Gap of an Ising-like XXZ ferromagnet on the cubic lattice

Spins ½ sit on the cubic lattice (each site has 6 neighbours). H sums a term h over the bonds: P + (3/2)Q, where P projects on |↑↑⟩ − |↓↓⟩ and Q on the singlet. Bound the least nonzero level Δ in the limit of large tori.

All bounds are rounded outwards (lower ones down, upper ones up). The percentage width comes from the printed bounds.

In Pauli matrices, h = 5/8 − (5/8)XX′ − (1/8)YY′ − (1/8)ZZ′. The two uniform products of |↑⟩ ± |↓⟩ have zero energy, and overlap by 0 per site.

Upper bounds. Call one ground state's spin 0 and the orthogonal spin 1. Then h gives 01 the energy 5/4, with amplitude −1/4 for 01 ↔ 10. Waves of a few flips become orthogonal to both ground states on large tori. One flip spread evenly over all sites costs 6 × 1 = 6.

Lower bounds come from H² ≥ γH. In H², products of disjoint bonds are ≥ 0, and adjacent ones obey {h,h′} ≥ −c(h + h′), with c set by the worse parity sector of three spins:
on ↑↑↑, ↓↓↑, ↓↑↓, ↑↓↓: h + h′ = [[4,−2,0,−2], [−2,5,−3,0], [0,−3,6,−3], [−2,0,−3,5]]/4, {h,h′} = [[8,−10,12,−10], [−10,12,−15,13], [12,−15,18,−15], [−10,13,−15,12]]/16, c = 1/20
Also h ≤ h² ≤ (3/2)h. So each bond is left with γ = 1 − 10 × 0.05, and Δ ≥ 1/2.

Knabe's argument squares the star of bonds at each site, which counts each adjacent pair once and each h² twice. The star of 6 has gap ≥ 1.19. Then each bond is left with γ = 1.19 + 1.19 − 3/2, and Δ ≥ 22/25.
The squares of bonds have gap 2. Square each instead, correct the count of h², and pay c for the adjacent pairs left over. Then each bond is left with γ = 4 × 2 − 9/2 − 2 × 0.05, and Δ ≥ 17/5.

A semidefinite program instead splits H² − γH, sharing out its nearby products and each P and Q among clusters so that every cluster's operator is ≥ 0:
clusters added | shapes so far | unknown weights | Δ ≥ | seconds
three connected sites | 2 | 4 | 0.799 | 0.01
a site with its neighbours and all their mutual bonds | 3 | 8 | 1.19 | 0.06
loops of 4 sites | 4 | 12 | 5.47 | 0.08
all connected sets of 4 | 10 | 48 | 5.79 | 0.1
all connected sets of 5 | 33 | 297 | 5.99991 | 0.7

So 5.99991 ≤ Δ ≤ 6, a width of 0.0015% of the upper bound.